60 bosons on Haldane's sphere at 2l = 19 with V₀ repulsion

N = 60 bosons share the 20 orbitals of one Landau level on a sphere, a finite shell with l = 19/2. That is one flux quantum above the value 2l = (1/3) N − 2 of the Read–Rezayi ν = 3 state. With n_m the number of pairs of angular momentum 2l − m (m even), and Haldane's pseudopotentials V_m as coefficients,
H = n₀.
Bound the ground-state energy E.

Bounds are rounded outwards (lower ones down, upper ones up), and the certificate's constant down. Gaps come from the printed numbers, and the shares of the excess are rounded to sum to 100%.

The 10 numbers n_m ≥ 0 sum to 1770. Spread evenly over the pair states they give 328.71, the mean energy of all 8.8×10¹⁷ states. The occupations 6 0 0 0 0 20 0 0 0 0 0 0 22 0 0 0 0 0 12 0 of the L_z orbitals give E ≤ 197.72. An unrestricted condensate (0.1 s) gives E ≤ 204.68. Gaps to the best upper bound are given as shares of the 130.99 gained below that mean.

Minimizing ⟨H⟩ over mean n_m, under conditions that every state obeys, bounds E from below. The rank-k density multipole has the square G_k = 60 + 2 Σ R_k(m) n_m ≥ 0, where the 6j symbol in R_k(m) = 20(−1)^m{19/2 19/2 19−m; 19/2 19/2 k} makes it a polynomial in x = (19 − m)(20 − m)/199.5 − 1: R₁ = x, R₂ = (399 x² + 2 x − 133)/264.
The G_k with k ≤ 2 leave the bound at the trivial 0.
With G₁, …, G₃ alone, the minimum 25.24 has n₀ ≈ 25.24, n₂ ≈ 863.42, n₁₀ ≈ 705.20 and n₁₂ ≈ 176.14, where R₃ ≈ 0.547, −0.425, 0.418, 0.159 and G₁ = G₂ = G₃ = 0. Dually, with rounded multipliers, every V_m ≥ 0.0369 + 0.3542 R₁ + 0.5397 R₂ + 0.4443 R₃, and Σ R_k n_m ≥ −30, so E ≥ 1770·0.0369 − 30·1.3382 ≥ 25.16.
With G₁, …, G₄ alone, the minimum 125.48 has n₀ ≈ 125.4897, n₂ ≈ 627.04, n₈ ≈ 770.87, n₁₀ ≈ 60.46 and n₁₈ ≈ 186.13, where R₄ ≈ 0.365, −0.383, 0.024, −0.354, 0.900 and G₁ = G₂ = G₃ = G₄ = 0. Dually, again with rounded multipliers, every V_m ≥ 0.0935 + 0.3199 R₁ + 0.4576 R₂ + 0.3962 R₃ + 0.1685 R₄, so E ≥ 1770·0.0935 − 30·1.3422 ≥ 125.22.
With G₁, …, G₅ alone, the minimum 156.48 has n₀ ≈ 156.48, n₂ ≈ 515.87, n₆ ≈ 440.06, n₈ ≈ 272.06, n₁₂ ≈ 86.24 and n₁₄ ≈ 299.29, where R₅ ≈ 0.219, −0.080, −0.125, −0.350, 0.392, 0.312 and G₁ = G₂ = G₃ = G₄ = G₅ = 0.
With G₁, …, G₆ alone, the minimum 157.94 has n₀ ≈ 157.94, n₂ ≈ 509.07, n₆ ≈ 493.84, n₈ ≈ 167.39, n₁₂ ≈ 295.22, n₁₄ ≈ 90.55 and n₁₈ ≈ 55.98, where R₆ ≈ 0.118, 0.231, −0.309, 0.165, −0.158, −0.426, 0.789 and G₁ = G₂ = G₃ = G₄ = G₅ = G₆ = 0.
Each row gives the bound, and the multipole that its minimum violates most, both from unrounded n_m.
conditions | E ≥ | gap | worst multipole | time
G_k, k ≤ 2 | 0.00 | 151% | G₃ = −1649 | <1 ms
G_k, k ≤ 3 | 25.24 | 132% | G₄ = −1226 | <1 ms
G_k, k ≤ 4 | 125.48 | 55% | G₅ = −843 | <1 ms
G_k, k ≤ 5 | 156.48 | 31% | G₆ = −130 | <1 ms
G_k, k ≤ 6 | 157.94 | 30% | all ≥ 0 | <1 ms

A rounded certificate for the full linear program subtracts
0.1534 G₁ + 0.2004 G₂ + 0.1828 G₃ + 0.1192 G₄ + 0.0514 G₅ + 0.0113 G₆
from H, leaving the constant −43.110000 and pair energies ≥ 0.113503. So E ≥ 1770·0.113503 − 43.110000 ≥ 157.79. The best trial state's excess of 39.93 over that sits, by unrounded values, in G₂ (24%), G₃ (23%), G₄ (18%), G₁ (16%), n₄ (8%) and G₅ (8%), with the other 3% in smaller terms. The unrounded certificate, which isn't printed, proves the stronger 157.94.

In all, 157.94 ≤ E ≤ 197.72, with the lower bound from the unrounded certificate.

The mean n_m at each optimum, and the structure factor from all the unrounded n_m (uncertified):
m | x | spread evenly | linear program | best trial
0 | 0.90 | 328.71 | 157.94 | 197.71
2 | 0.53 | 295.00 | 509.07 | 433.67
4 | 0.20 | 261.29 | 0 | 132.08
6 | −0.09 | 227.57 | 493.84 | 322.16
8 | −0.34 | 193.86 | 167.39 | 248.30
10 | −0.55 | 160.14 | 0 | 91.96
12 | −0.72 | 126.43 | 295.22 | 119.27
14 | −0.85 | 92.71 | 90.55 | 149.34
16 | −0.94 | 59.00 | 0 | 73.44
18 | −0.99 | 25.29 | 55.98 | 2.06
G_k/60 for k = 1, …, 12, linear program: 0, 0, 0, 0, 0, 0, 9.13, 14.47, 0.39, 2.08, 1.06, 1.53.
Best trial: 0.69, 0.79, 0.82, 1.04, 1.00, 1.56, 9.40, 5.79, 4.41, 3.09, 2.45, 2.77.

Adding ⟨H⟩ ≤ 197.72 and extremizing each quantity proves that every ground state has 275.32 ≤ ⟨n₂⟩ ≤ 565.11, ⟨G₇⟩ ≤ 897.97 and G₁ ≤ 259.4. As L(L + 1) = 99.75 G₁, its angular momentum is L ≤ 160, out of a possible 570.